An electron in a hexagonal nanocrystal with 18 facets

In nm, the crystal is cut out by x − z ≤ 9, x + z ≤ 6 and 2x + z ≤ 12, with their images under rotations by 60° about z. Bound the lowest eigenvalue λ of the continuum −∇² with hard walls, and the confinement energy 38.1λ/m meV for an effective mass of m = 0.25 electron masses.

Bounds are rounded outwards (lower ones down, upper ones up). Gaps, percentages and energies in meV come from the printed bounds.

facet | copies | corners | area | distance from (0, 0, −3/2) | copies×area/distance
x − z = 9 | 6 | (0, 0, −9), (7, 7√3/3, −2), (7, −7√3/3, −2) | 49√6/3 | 15√2/4 | 392√3/15
x + z = 6 | 6 | (6, −2√3, 0), (6, 2√3, 0), (0, 0, 6) | 12√6 | 15√2/4 | 96√3/5
2x + z = 12 | 6 | (7, −7√3/3, −2), (7, 7√3/3, −2), (6, 2√3, 0), (6, −2√3, 0) | 13√15/3 | 27√5/10 | 260√3/27

The volume is 245√3 + 180√3 + 117√3 = 542√3, and a ball of that volume has a lower level (Faber–Krahn), so λ ≥ 0.2674. A trial state that is constant on scaled copies of the surface gives λ ≤ π²Σ(area/distance)/(3×volume) ≈ π²×95.199/(3×938.77), at most 0.3337.

The section at height z has the area S = 162√3 + 36√3 z + 2√3 z² for −9 ≤ z ≤ −2, 72√3 − 12√3 z + √3 z²/2 for −2 ≤ z ≤ 0 and 72√3 − 24√3 z + 2√3 z² for 0 ≤ z ≤ 6. By Faber–Krahn in the plane it costs at least V = (2.4048255…)²π/S, so the lowest level of −f″ + Vf is a lower bound. With each slab's least V, integrate −f″ + Vf = 0.221f downwards from f(6) = 0:

down to z | largest S | V ≥ | −f′/f
5 | 3.464 | 5.24 | 2.29
4 | 13.86 | 1.31 | 1.15
3 | 31.18 | 0.582 | 0.725
2 | 55.43 | 0.327 | 0.487
1 | 86.60 | 0.209 | 0.319
0 | 124.7 | 0.145 | 0.181
−1 | 146.4 | 0.124 | 0.068
−2 | 169.7 | 0.107 | −0.047
−3 | 169.7 | 0.107 | −0.174
−4 | 124.7 | 0.145 | −0.306
−5 | 86.60 | 0.209 | −0.460
−6 | 55.43 | 0.327 | −0.644
−7 | 31.18 | 0.582 | −0.758
−8 | 13.86 | 1.31 | 0.128
−9 | 3.464 | 5.24 | 2.20

With no node, λ ≥ 0.221. Among states even under x → −x and y → −y, Liu's Crouzeix–Raviart bound (10578 faces) puts the first two levels above 0.267 and 0.538. Given the second, Lehmann–Goerisch turns each Ritz upper bound into a lower one, here with polynomials on 70 tetrahedra:

degree | functions | lower | upper | gap/upper | time
2 | 88 | 0.280 | 0.297 | 5.7% | 20 ms
3 | 301 | 0.28871 | 0.28954 | 0.29% | 40 ms
4 | 720 | 0.28909 | 0.28925 | 0.055% | 0.1 s
6 | 2456 | 0.289176 | 0.289199 | 0.0080% | 0.5 s

With 0.289176 ≤ λ ≤ 0.289199, the energy is 44.0704 to 44.0740 meV, of which Faber–Krahn proves 92% and the slices 76%. The lowest level that is odd under x → −x lies in [0.56099, 0.56143], by the same method, so it is 41.420 to 41.492 meV higher.